At which order in the interaction does each density-matrix bound fail? HSO⁺, (8e, 7o)

The model geometry is Cs, with these bond lengths in Å: S–O 1.45; S–H 1.40. Angle: H–S–O 104°. H is the Coulomb Hamiltonian of 8 electrons in the 7 active orbitals of a ¹A′ CASSCF/cc-pVTZ solution, with 8 inner orbitals (7 a′, 1 a″) kept full. The orbitals listed are the canonical Hartree–Fock orbitals of this H. This finite model is defined by its integrals in double precision, and its lower bounds say nothing about the continuum.

Orbitals (Cs labels; main atomic weights; outer means beyond the valence shells):
1 (a′): σ(S–O); O 2s 60%, S 3p 29%
2 (a′): σ(S–O); O 2p 72%, S 3p 12%
3 (a″): π(S–O); O 2p 54%, S 3p 43%
4 (a′): O 2p
5 (a″): π*(S–O); S 3p 51%, O 2p 43%
6 (a′): σ*(S–O); S 3p 41%, O 2p 22%, non-valence 17%
7 (a′): outer O p

The determinant Φ with occupations |2222000⟩ lies at −472.6022 hartree. E is H's lowest singlet eigenvalue, in millihartree (mEh) from there, and −E will be called the correlation energy. Now let F be Φ's Fock operator and H(λ) = F + λ(H − F), with integrals again in double precision. E(λ) is its lowest singlet eigenvalue minus ⟨Φ|H(λ)|Φ⟩. How do the lower bounds on E(λ)/λ² depend on λ?

Energy bounds are rounded outwards (lower ones down, upper ones up). The gaps and percentages that follow come from the printed numbers.

⟨H⟩ is linear in the one- and two-electron density matrices (the moments), so its minimum under conditions that every state obeys is a lower bound, here certified in interval arithmetic. The minimizing moments are called the optimum. With annihilators a, occupations n = a†a and their total N, ⟨B†B⟩ ≥ 0 for any linear combination B of monomials aa (D), a†a† (Q) or a†a (G). For aaa (T1) or a†aa (T2), the three-electron terms cancel in ⟨B†B + BB†⟩ ≥ 0. The moments are spin-invariant, and obey the sum rules ⟨X(N − 8)⟩ = ⟨XS_z⟩ = 0 for X = 1 or a†a.

The orbital energies are −1472, −1044, −869, −867, −174, 350, 523 mEh. As λ → 0, E/λ² tends to the MP2 energy. In it, moving electrons i,j → a,b gives −c(x² + y² − xy)/Δ, with the repulsion integrals x = (i,a|j,b) and y = (i,b|j,a), the rise Δ in orbital energies, and c = 1, 2 or 4 orderings of the indices. The largest terms are:
2,3 → 5,6: (2,5|3,6) = −15 and (2,6|3,5) = −129, so −4×(15² + 129² − 15×129)/2089 = −28.6
3,4 → 5,7: (3,5|4,7) = −123 and (3,7|4,5) = −11, so −4×(123² + 11² − 123×11)/2085 = −26.7
3,3 → 5,5: (3,5|3,5) = 188, so −188²/1390 = −25.4
2,4 → 6,7: (2,6|4,7) = 113 and (2,7|4,6) = 8, so −4×(113² + 8² − 113×8)/2784 = −17.1
4,4 → 7,7: (4,7|4,7) = 153, so −153²/2780 = −8.4
2,2 → 6,6: (2,6|2,6) = 149, so −149²/2788 = −8.0
1,3 → 5,6: (1,5|3,6) = 11 and (1,6|3,5) = 73, so −4×(11² + 73² − 11×73)/2517 = −7.4
From unrounded integrals, all terms add up to −134.70 (uncertified).

Bounds on E/λ², from above by the numerically exact full-CI state Ψ, with each gap as a share of that correlation energy. Pauli caps each spin orbital at one electron, and – was not solved. At λ = 2, the lowest state is no longer one that resembles Φ.
λ | weight of Φ | upper | D+Pauli | DQ | DG | DQG | DQG+T1 | DQG+T1+T2
1/32 | 0.99994 | −134.493 | −45327 (33602%) | −607 (351%) | −144.56 (7.5%) | −136.228 (1.3%) | −135.234 (0.55%) | –
1/16 | 0.99975 | −134.299 | −23285 (17238%) | −613 (356%) | −144.50 (7.6%) | −136.066 (1.3%) | −135.058 (0.57%) | –
1/8 | 0.9990 | −133.9417 | −12295 (9079%) | −624 (366%) | −144.46 (7.9%) | −135.802 (1.4%) | −134.759 (0.61%) | −133.9446 (0.0022%)
1/4 | 0.9960 | −133.3513 | −6877 (5057%) | −648 (386%) | −144.71 (8.5%) | −135.52 (1.6%) | −134.372 (0.77%) | −133.3688 (0.013%)
1/2 | 0.9839 | −132.7545 | −4265 (3113%) | −699 (427%) | −146.60 (10%) | −135.97 (2.4%) | −134.488 (1.3%) | −132.8530 (0.074%)
1 | 0.929 | −134.767 | −2835 (2004%) | −789 (485%) | −157.9 (17%) | −141.73 (5.2%) | −139.04 (3.2%) | −135.285 (0.38%)
2 | 0.000 | −194.58 | −1848 (850%) | −885 (355%) | −252.6 (30%) | −214.53 (10%) | −206.49 (6.1%) | −197.02 (1.3%)
−1/2 | 0.9832 | −138.9357 | −6634 (4675%) | −525 (278%) | −149.03 (7.3%) | −141.77 (2.0%) | −140.827 (1.4%) | −139.0324 (0.070%)
−1 | 0.930 | −144.091 | −3859 (2578%) | −467 (224%) | −158.48 (10%) | −151.25 (5.0%) | −150.27 (4.3%) | −144.668 (0.40%)
seconds at λ = 1 | – | – | 0.05 | 0.06 | 0.07 | 0.1 | 0.2 | 1.4

If a gap in E goes as λᵖ, then doubling λ multiplies the gap in E/λ² by 2ᵖ⁻².
conditions | λ | p
D+Pauli | 1/32 to 1/16 | 2 + log₂(23150.701/45192.507) = 1.0
DQ | 1/32 to 1/16 | 2 + log₂(478.701/472.507) = 2.0
DG | 1/32 to 1/16 | 2 + log₂(10.201/10.067) = 2.0
DQG | 1/32 to 1/16 | 2 + log₂(1.767/1.735) = 2.0
DQG+T1 | 1/32 to 1/16 | 2 + log₂(0.759/0.741) = 2.0
DQG+T1+T2 | 1/8 to 1/4 | 2 + log₂(0.0175/0.0029) = 4.6
To judge by these couplings: D+Pauli fails already at first order; DQ, DG, DQG and DQG+T1 get the second-order (MP2) term wrong; DQG+T1+T2 has an error that falls much faster than λ².

An eigenvalue is the least value of a condition's mean square over B with coefficients of norm 1. These are uncertified, like the moments below (– if above −10⁻⁵).
λ | 1/8 | 1/4 | 1/2 | 1 | 2 | −1/2 | −1
G at the DQ optimum | −0.032 | −0.13 | −0.44 | −1.2 | −2.0 | −0.28 | −0.63
T1 at the DQG optimum | −0.00003 | −0.00012 | −0.00064 | −0.0042 | −0.048 | −0.00026 | −0.00091
T2 at the DQG optimum | −0.00004 | −0.00019 | −0.00098 | −0.0069 | −0.070 | −0.00037 | −0.0037

At λ = 1/4, the DQ optimum violates G, for example on orbitals 3 [π(S–O)], 4 [O 2p], 5 [π*(S–O)] and 7 [outer O p]. Take B₁ = a†₇↑a₄↑, B₂ = a†₄↓a₇↓ and B₃ = a†₃↑a₅↑.
rounded mean of | Ψ | DQ
B₁†B₁ = n₄↑(1−n₇↑) = n₄↑ − n₄↑n₇↑ | 0.999 | 0.994
B₂†B₂ = (1−n₄↓)n₇↓ = n₇↓ − n₄↓n₇↓ | 0.001 | 0.006
B₃†B₃ = (1−n₃↑)n₅↑ = n₅↑ − n₃↑n₅↑ | 0.002 | 0.006
B₁†B₂ = a†₄↑a₇↑a†₄↓a₇↓ = a†₄↑a†₄↓a₇↓a₇↑ | −0.014 | −0.083
B₁†B₃ = a†₄↑a₇↑a†₃↑a₅↑ = a†₃↑a†₄↑a₇↑a₅↑ | 0.013 | 0.077
B₂†B₃ = a†₇↓a₄↓a†₃↑a₅↑ = −a†₃↑a†₇↓a₅↑a₄↓ | −0.001 | 0.000
For B = B₁ + 5B₂ − 5B₃, the last column gives ⟨B†B⟩ = 0.994 + 25×0.006 + 25×0.006 − 10×0.083 − 10×0.077 − 50×0.000 = −0.306, against 0.854 in Ψ.

At λ = 1/4, the DQG optimum violates T1, for example on orbitals 2 [σ(S–O)], 4 [O 2p] and 7 [outer O p]. For B = a₇↑a₄↑a₂↓ (braces are anticommutators), {B†, B} = n₂↓n₄↑n₇↑ + (1−n₂↓)(1−n₄↑)(1−n₇↑) = 1 − n₂↓ − n₄↑ − n₇↑ + n₂↓n₄↑ + n₂↓n₇↑ + n₄↑n₇↑ has the mean 0.00001 in Ψ, but −0.00005 in that optimum.

At λ = 1/4, the DQG optimum violates T2, for example on orbitals 4 [O 2p], 6 [σ*(S–O)] and 7 [outer O p]. For B = a†₆↑a₇↑a₄↑, {B†, B} = n₄↑(1−n₆↑)n₇↑ + (1−n₄↑)n₆↑(1−n₇↑) = n₆↑ − n₄↑n₆↑ + n₄↑n₇↑ − n₆↑n₇↑ has the mean 0.00003 in Ψ, but −0.00004 in that optimum.

At λ = 2, the DQ optimum violates G, for example on orbitals 3 [π(S–O)] and 5 [π*(S–O)]. For B = a†₃↑a₅↑, B†B = (1−n₃↑)n₅↑ = n₅↑ − n₃↑n₅↑ has the mean 0.245 in Ψ, but −0.454 in that optimum.

At λ = −1, the DG optimum violates Q, for example on orbitals 1 [σ(S–O)], 3 [π(S–O)] and 5 [π*(S–O)]. Take B₁ = a†₅↑a†₅↓, B₂ = a†₃↑a†₃↓ and B₃ = a†₁↑a†₁↓.
rounded mean of | Ψ | DG
B₁†B₁ = (1−n₅↑)(1−n₅↓) = 1 − n₅↑ − n₅↓ + n₅↑n₅↓ | 0.948 | 0.945
B₂†B₂ = (1−n₃↑)(1−n₃↓) = 1 − n₃↑ − n₃↓ + n₃↑n₃↓ | 0.015 | 0.016
B₃†B₃ = (1−n₁↑)(1−n₁↓) = 1 − n₁↑ − n₁↓ + n₁↑n₁↓ | 0.001 | 0.003
B₁†B₂ = a₅↓a₅↑a†₃↑a†₃↓ = a†₃↑a†₃↓a₅↓a₅↑ | 0.117 | 0.130
B₁†B₃ = a₅↓a₅↑a†₁↑a†₁↓ = a†₁↑a†₁↓a₅↓a₅↑ | 0.021 | 0.044
B₂†B₃ = a₃↓a₃↑a†₁↑a†₁↓ = a†₁↑a†₁↓a₃↓a₃↑ | 0.003 | 0.001
For B = B₁ − 5B₂ − 4B₃, the last column gives ⟨B†B⟩ = 0.945 + 25×0.016 + 16×0.003 − 10×0.130 − 8×0.044 + 40×0.001 = −0.219, against 0.121 in Ψ.

The DQ gap is 28 times the DG gap with repulsion (λ = 1), and 22 times it with attraction (λ = −1).